Testing whether energies add for a Morse-like well

(a) A particle on the line has H = −d²/dx² + V with V = e^(−4x) − 2e^(−3x) − 16e^(−2x) (ħ²/2m = 1). E₀ is its lowest energy. Put y = e^(−x) > 0, so that y′ = −y and V = y⁴ − 2y³ − 16y². Let e₁ and e₂ be the corresponding energies with V replaced by V₁ = y⁴/2 − 16y² and by V₂ = y⁴/2 − 2y³. Prove or refute the claim E₀ ≥ e₁ + e₂.
(b) As in (a), with V = e^(−4x) − 4e^(−3x) − 16e^(−2x) (which becomes y⁴ − 4y³ − 16y²) and V₂ = y⁴/2 − 4y³.

Bounds are rounded outwards (lower ones down, upper ones up). Percentages and bounds on e₁ + e₂ come from the rounded numbers as printed.

(a) Adding the two Hamiltonians counts the kinetic energy twice, so the claim is not automatic. For real W(x), integrating ‖ψ′ + Wψ‖² by parts gives H = A†A + U, with A = d/dx + W and U = V + W′ − W². As A†A ≥ 0, H ≥ inf U, and a number lies under U if the difference can be written with no negative term.

For V₁. Take ψ = φ = y¹⁹ e^(−5y), so that ψ′/φ = 5y − 19. Averaging over the normalized φ², ⟨yⁿ⁺¹⟩/⟨yⁿ⟩ = (n + 38)/10, so ⟨y⟩ = 19/5, ⟨y²⟩ = 741/50 and ⟨y⁴⟩ = 30381/125. Then
  kinetic = ⟨25y² − 190y + 361⟩ = 741/2 − 722 + 361 = 19/2
  potential = ⟨y⁴/2 − 16y²⟩ = 30381/250 − 5928/25 = −28899/250
and e₁ ≤ 19/2 − 28899/250 = −13262/125 < −106.09.

For V₂. Take ψ = φ = y⁷ e^(−3y), so that ψ′/φ = 3y − 7. Averaging over the normalized φ², ⟨yⁿ⁺¹⟩/⟨yⁿ⟩ = (n + 14)/6, so ⟨y⟩ = 7/3, ⟨y²⟩ = 35/6, ⟨y³⟩ = 140/9 and ⟨y⁴⟩ = 1190/27. Then
  kinetic = ⟨9y² − 42y + 49⟩ = 105/2 − 98 + 49 = 7/2
  potential = ⟨y⁴/2 − 2y³⟩ = 595/27 − 280/9 = −245/27
and e₂ ≤ 7/2 − 245/27 = −301/54 < −5.57.

For V. With W = by² + a, U = (1 − b²)y⁴ − 2y³ − (2ab + 2b + 16)y² − a², and inf U is largest near a = 10.5 and b = −0.853. For W = 21/2 − 17y²/20,
  W′ = 17y²/10 and W² = 289y⁴/400 − 357y²/20 + 441/4
  U = 111y⁴/400 − 2y³ + 71y²/20 − 441/4
  U + 111 = 111y⁴/400 − 2y³ + 71y²/20 + 3/4 = y(y − 11/3)²(111y/400 + 7/200) + (91/1200)(y − 121/39)² + 2813/140400 ≥ 0
so E₀ ≥ −111.

So e₁ + e₂ ≤ −111.66 < −111.00 ≤ E₀, and the claim is true here. Numerically (uncertified) e₁ ≈ −106.373, e₂ ≈ −5.953 and E₀ ≈ −109.936, so the sum is off by 10% of the zero-point energy (23.0).

(b) For V₁. Take ψ = φ = y¹⁹ e^(−5y), so that ψ′/φ = 5y − 19. Averaging over the normalized φ², ⟨yⁿ⁺¹⟩/⟨yⁿ⟩ = (n + 38)/10, so ⟨y⟩ = 19/5, ⟨y²⟩ = 741/50 and ⟨y⁴⟩ = 30381/125. Then
  kinetic = ⟨25y² − 190y + 361⟩ = 741/2 − 722 + 361 = 19/2
  potential = ⟨y⁴/2 − 16y²⟩ = 30381/250 − 5928/25 = −28899/250
and e₁ ≤ 19/2 − 28899/250 = −13262/125 < −106.09.

For V₂. Take ψ = φ = y^(69/2) e^(−6y), so that ψ′/φ = 6y − 69/2. Averaging over the normalized φ², ⟨yⁿ⁺¹⟩/⟨yⁿ⟩ = (n + 69)/12, so ⟨y⟩ = 23/4, ⟨y²⟩ = 805/24, ⟨y³⟩ = 57155/288 and ⟨y⁴⟩ = 57155/48. Then
  kinetic = ⟨36y² − 414y + 4761/4⟩ = 2415/2 − 4761/2 + 4761/4 = 69/4
  potential = ⟨y⁴/2 − 4y³⟩ = 57155/96 − 57155/72 = −57155/288
and e₂ ≤ 69/4 − 57155/288 = −52187/288 < −181.20.

For V. With W = ay², U = (1 − a²)y⁴ − 4y³ − (2a + 16)y², and inf U is largest near a = −0.0452. For W = −y²/10,
  W′ = y²/5 and W² = y⁴/100
  U = 99y⁴/100 − 4y³ − 79y²/5
  U + 1407/5 = 99y⁴/100 − 4y³ − 79y²/5 + 1407/5 = (99/100)(y² − 200y/99 − 38/3)² + (12968/2475)(y − 15675/3242)² + 2994/40525 ≥ 0
so E₀ ≥ −1407/5 = −281.4.

So e₁ + e₂ ≤ −287.29 < −281.40 ≤ E₀, and the claim is true here. Numerically (uncertified) e₁ ≈ −106.373, e₂ ≈ −181.436 and E₀ ≈ −245.466, so the sum is off by 120% of the zero-point energy (35.3).